He₆¹¹⁺ as a triangle with its edges' midpoints: a lower bound from the local energy, built term by term

An electron moves around these fixed nuclei, with positions (x, y, z) in bohr:
  1: charge 2 at (2.31, 0, 0)
  2: charge 2 at (−1.15, 2, 0)
  3: charge 2 at (−1.15, −2, 0)
  4: charge 2 at (0.58, 1, 0)
  5: charge 2 at (−1.15, 0, 0)
  6: charge 2 at (0.58, −1, 0)
E is the ground-state energy. In atomic units, without the constant repulsion between the nuclei, H = −∇²/2 + V, where V is the sum over the nuclei of −(charge)/(distance from the nucleus). Write Δ for ∇².
A variational calculation with many Gaussians gives E ≈ −7.023 (computed). The task is to prove a lower bound without a basis set.

Terms that are alike share a coefficient, and are written as sums:
  Σ is over all the nuclei
  Σ_A is over nuclei 1, 2 and 3
  Σ_B is over nuclei 4, 5 and 6
  Σ_K is over the pairs (1, 4), (1, 6), (2, 4), (2, 5), (3, 5) and (3, 6), 2.0 apart
  Σ_L is over the pairs (4, 5), (4, 6) and (5, 6), 2.0 apart
  Σ_T is over the triples (1, 4, 6), (2, 4, 5) and (3, 5, 6)
  Σ_U is over the triple (4, 5, 6)
Inside a sum, a, b and d are the electron's distances from the first, second and third nucleus. So |∇a| = 1 and Δa = 2/a, and c = ∇a·∇b is the cosine of the angle between the directions to the two nuclei. Also r² = x² + y² + z².

The local energy of φ = exp(−S) is
  W = Hφ/φ = V + ΔS/2 − |∇S|²/2.
For any state ψ, integration by parts gives ⟨ψ|H − W|ψ⟩ = ∫|∇ψ − ψ∇φ/φ|²/2 ≥ 0, so E ≥ inf W (Barta's inequality). Here S must be finite inside the region. It may have cusps, but no kink across a surface, which would add a delta function to W. W is concave in the coefficients of S, so optimizing them is a convex problem with one constraint for each configuration, and only a few constraints are active. Adding a multiple of f to S changes W at the rate Δf/2 − ∇S·∇f. It can raise the best bound by at most its coefficient times the sum of these rates, weighted by the active constraints' Lagrange multipliers. Limits are for ε → 0⁺. Where W diverges, the constraint is that its leading coefficient is not negative, and the rates are those of that coefficient. The rates use the printed coefficients. Multipliers and optimized values are only computed. The multipliers add up to 1, apart from those where W diverges, and negligible ones are left out. “Proved” means that W ≥ the bound was verified for all configurations by interval arithmetic on boxes, with 1/r as a coordinate far away, and with each pole bounded through its coefficient. Proved bounds are rounded down, and the gaps and their percentages come from the bounds and E as printed.

Start with S = α Σ_A(a) + β Σ_B(a), a product of orbitals on all the nuclei. W's poles at the nuclei must not be negative, so α ≥ 2 and β ≥ 2. But far away all the ∇a are parallel, so |∇S|² tends to at least 144, and the best bound is only −72. S needs each cusp only near its own nucleus.

Each new term comes from a scan of simple ones, with additive constants sized from the variational calculation. Every candidate in turn is added, with all the coefficients roughly optimized, and one is picked by how close its bound comes to the computed E, with a penalty for a long formula. The other candidates shown are sampled afterwards, favouring those that gain, but leaving out any that beat it or nearly tie. Pairs of the candidates shown are tried too, though some may be skipped. A pair is kept only if it looks clearly better than those tried that include the term picked and have no tiny coefficient. The search also tries dropping a term that it added earlier. These tries are reported only when they are adopted.

Round 1. About 130 candidates are tried for a term γf, including these:
  f = Σ_T(abd/(a + b + d)³).
  f = Σ_A(ln(1 + a)), Δf = Σ_A(2/(a(1 + a)) − 1/(1 + a)²).
  f = Σ_A(1/(0.2 + a²)), Δf = Σ_A(8a²/(0.2 + a²)³ − 6/(0.2 + a²)²).
  f = √(2 + r²), Δf = 3/√(2 + r²) − r²/((2 + r²)√(2 + r²)).
  f = Σ_K(ln(2 + ab)), Δf = Σ_K(2a/(b(2 + ab)) + 2b/(a(2 + ab)) + 2c/(2 + ab) − a²/(2 + ab)² − b²/(2 + ab)² − 2abc/(2 + ab)²).
  f = ln(Σ(exp(−1.5a))), for which, with m for the sum, ∇m = Σ((−1.5 exp(−1.5a))∇a), Δm = Σ((2.25 − 3/a) exp(−1.5a)) and Δf = Δm/m − |∇m|²/m².
  f = ln(2 + r²), Δf = 6/(2 + r²) − 4r²/(2 + r²)².
With all the coefficients optimized again:
  f | best γ | bound
  Σ_T(abd/(a + b + d)³) | 29 | −8.39
  Σ_A(ln(1 + a)) | 6.6 | −10.94
  Σ_A(1/(0.2 + a²)) | no gain (meaning under about 1% of what is left to gain)
  √(2 + r²) | −8.8 | −9.29
  Σ_K(ln(2 + ab)) | 1.6 | −9.10
  ln(Σ(exp(−1.5a))) | −1.6 | −7.31
  ln(2 + r²) | no gain
Keep ln(Σ(exp(−1.5a))), so that S = α Σ_A(a) + β Σ_B(a) + γ ln(Σ(exp(−1.5a))).
With γ = −1.57, β = 0.2 and α = −0.11, E ≥ −7.32 is proved, which leaves a gap of 0.30 to the computed E.
At the optimum, the active constraints are:
  (1) (0, 0, 0.38), 1.2 from nuclei 4, 5 and 6: multiplier 0.66
  (2) (0.76, 1.31, 0), 0.36 from nucleus 4: multiplier 0.34
  (3) (2.31 + ε, 0, 0), on nucleus 1: εW → α − 1.35γ − 2 (to three digits), multiplier 0.14

Round 2. About 120 candidates are tried for a term δf, including these:
  f = Σ_K(1/(a + b)), Δf = Σ_K(−2/(a(a + b)²) − 2/(b(a + b)²) + 4(1 + c)/(a + b)³).
  f = Σ_K(ab/(a + b)), Δf = Σ_K(2a/(b(a + b)) + 2b/(a(a + b)) + 2c/(a + b) − 2a(2 + c)/(a + b)² − 2b(2 + c)/(a + b)² + 4ab(1 + c)/(a + b)³).
  f = Σ_L(ab/(a + b)), Δf = Σ_L(2a/(b(a + b)) + 2b/(a(a + b)) + 2c/(a + b) − 2a(2 + c)/(a + b)² − 2b(2 + c)/(a + b)² + 4ab(1 + c)/(a + b)³).
  f = Σ_U(ln(a² + b² + d²)).
  f = Σ_K((a − b)³), Δf = Σ_K(−6a²/b + 30a + 6b²/a − 30b − 12ac + 12bc).
  f = z²/√(2 + r²), Δf = −7z²/((2 + r²)√(2 + r²)) + 3r²z²/((2 + r²)²√(2 + r²)) + 2/√(2 + r²).
  f = Σ_L((a − b)²/(a + b)²), Δf = Σ_L(4(a − b)/(a(a + b)²) − 4(a − b)/(b(a + b)²) + 4(1 − c)/(a + b)² − 4(a − b)²/(a(a + b)³) − 4(a − b)²/(b(a + b)³) + 12(1 + c)(a − b)²/(a + b)⁴).
With all the coefficients optimized again:
  f | rates at (1), (2), (3) | weighted sum | best δ | bound
  Σ_K(1/(a + b)) | −0.0039, 0.74, −0.50 | 0.18 | 0.55 | −7.264
  Σ_K(ab/(a + b)) | 1.15, −3.12, 2.00 | −0.022 | no gain
  Σ_L(ab/(a + b)) | 0.017, −1.0, 0 | −0.33 | −0.22 | −7.281
  Σ_U(ln(a² + b² + d²)) | 1.5, −1.6, 0 | 0.45 | 0.17 | −7.276
  Σ_K((a − b)³) | 13, 8.1, 24 | 15 | 0.013 | −7.223
  z²/√(2 + r²) | 0.12, 0.48, 0 | 0.24 | 0.031 | −7.307
  Σ_L((a − b)²/(a + b)²) | 1.4, 0.71, 0 | 1.2 | 0.062 | −7.259
Keep Σ_K((a − b)³), so that S = α Σ_A(a) + β Σ_B(a) + γ ln(Σ(exp(−1.5a))) + δ Σ_K((a − b)³).
With δ = 0.013, γ = −1.77, β = 0.12 and α = 0.007, E ≥ −7.228 is proved, which leaves a gap of 0.21.
At the optimum, the active constraints are:
  (1) (0.9, 0, 0), 1.0 from nuclei 4 and 6: multiplier 0.45
  (2) (0.64, 1.39, 0.01), 0.39 from nucleus 4: multiplier 0.31
  (3) (0, 0, 0.56), 1.3 from nuclei 4, 5 and 6: multiplier 0.24
  (4) (ε − 1.15, 0, 0), on nucleus 5: εW → β − 1.24γ − 24δ − 2 (to three digits), multiplier 0.19

Round 3. About 120 candidates are tried for a term ηf, including these:
  f = Σ_K(b/(1 + a)), Δf = Σ_K(2/(b(1 + a)) − 2b/(a(1 + a)²) − 2c/(1 + a)² + 2b/(1 + a)³).
  f = Σ_L((a − b)²), Δf = Σ_L(12 − 4a/b − 4b/a − 4c).
  f = Σ_L(1/(a + b)), Δf = Σ_L(−2/(a(a + b)²) − 2/(b(a + b)²) + 4(1 + c)/(a + b)³).
  f = Σ_L(ab/(a + b)).
  f = ln(Σ(a)), for which, with m for the sum, ∇m = Σ((1)∇a), Δm = Σ(2/a) and Δf = Δm/m − |∇m|²/m².
With all the coefficients optimized again:
  f | rates at (1), (2), (3), (4) | weighted sum | best η | bound
  Σ_K(b/(1 + a)) | 0.702, −1.48, 0.290, 0.667 | 0.053 | 0.065 | −7.220
  Σ_L((a − b)²) | 2.9, −13, 7.3, −8.0 | −2.5 | −0.064 | −7.149
  Σ_L(1/(a + b)) | −0.28, 1.0, 0.038, −0.50 | 0.098 | 0.093 | −7.220
  Σ_L(ab/(a + b)) | 0.34, −1.3, −0.31, 2.0 | 0.056 | no gain
  ln(Σ(a)) | 0.215, −0.476, 0.0947, 0.0873 | −0.011 | no gain
Keep Σ_L((a − b)²), so that S = α Σ_A(a) + β Σ_B(a) + γ ln(Σ(exp(−1.5a))) + δ Σ_K((a − b)³) + η Σ_L((a − b)²).
With η = −0.06, δ = 0.0144, γ = −1.23, β = 0.34 and α = 0.045, E ≥ −7.153 is proved, which leaves a gap of 0.13.

Round 4. About 110 candidates are tried for a term ζf, including these:
  f = ln(Σ(1/(0.3 + a²))), for which, with m for the sum, ∇m = Σ((−2a/(0.3 + a²)²)∇a), Δm = Σ(8a²/(0.3 + a²)³ − 6/(0.3 + a²)²) and Δf = Δm/m − |∇m|²/m².
  f = Σ_K((a − b)⁴), Δf = Σ_K(8(a − b)³/a − 8(a − b)³/b + 24(1 − c)(a − b)²).
  f = Σ_K((a − b)²/(a + b)²), Δf = Σ_K(4(a − b)/(a(a + b)²) − 4(a − b)/(b(a + b)²) + 4(1 − c)/(a + b)² − 4(a − b)²/(a(a + b)³) − 4(a − b)²/(b(a + b)³) + 12(1 + c)(a − b)²/(a + b)⁴).
  f = Σ_U(ln(a² + b² + d²)).
With all the coefficients optimized again:
  f | best ζ | bound
  ln(Σ(1/(0.3 + a²))) | 0.047 | −7.120
  Σ_K((a − b)⁴) | −0.0027 | −7.123
  Σ_K((a − b)²/(a + b)²) | −0.029 | −7.141
  Σ_U(ln(a² + b² + d²)) | 0.033 | −7.146
Keep ln(Σ(1/(0.3 + a²))), so that S = α Σ_A(a) + β Σ_B(a) + γ ln(Σ(exp(−1.5a))) + δ Σ_K((a − b)³) + η Σ_L((a − b)²) + ζ ln(Σ(1/(0.3 + a²))).
With ζ = 0.05, η = −0.07, δ = 0.019, γ = −1.25, β = 0.343 and α = 0.09, E ≥ −7.126 is proved, which leaves a gap of 0.10.

So far, S = 0.09 Σ_A(a) + 0.343 Σ_B(a) − 1.25 ln(Σ(exp(−1.5a))) + 0.019 Σ_K((a − b)³) − 0.07 Σ_L((a − b)²) + 0.05 ln(Σ(1/(0.3 + a²)))
gives E ≥ −7.126. The gap is 1.5% of the binding energy, −E.

The search went further. Those steps are left out, as each gained little or was not proved, but they did lead to a better bound. The best one proved is E ≥ −7.113, which leaves a gap of 0.090, and comes from
  S = 0.045 Σ_A(a) + 0.302 Σ_B(a) − 1.76 ln(Σ(exp(−1.5a))) + 0.018 Σ_K((a − b)³) − 0.06 Σ_L((a − b)²) + 0.03 ln(Σ(1/(0.3 + a²))) + 0.3 ln(2 Σ_A(exp(−2a)) + Σ_B(exp(−2a))).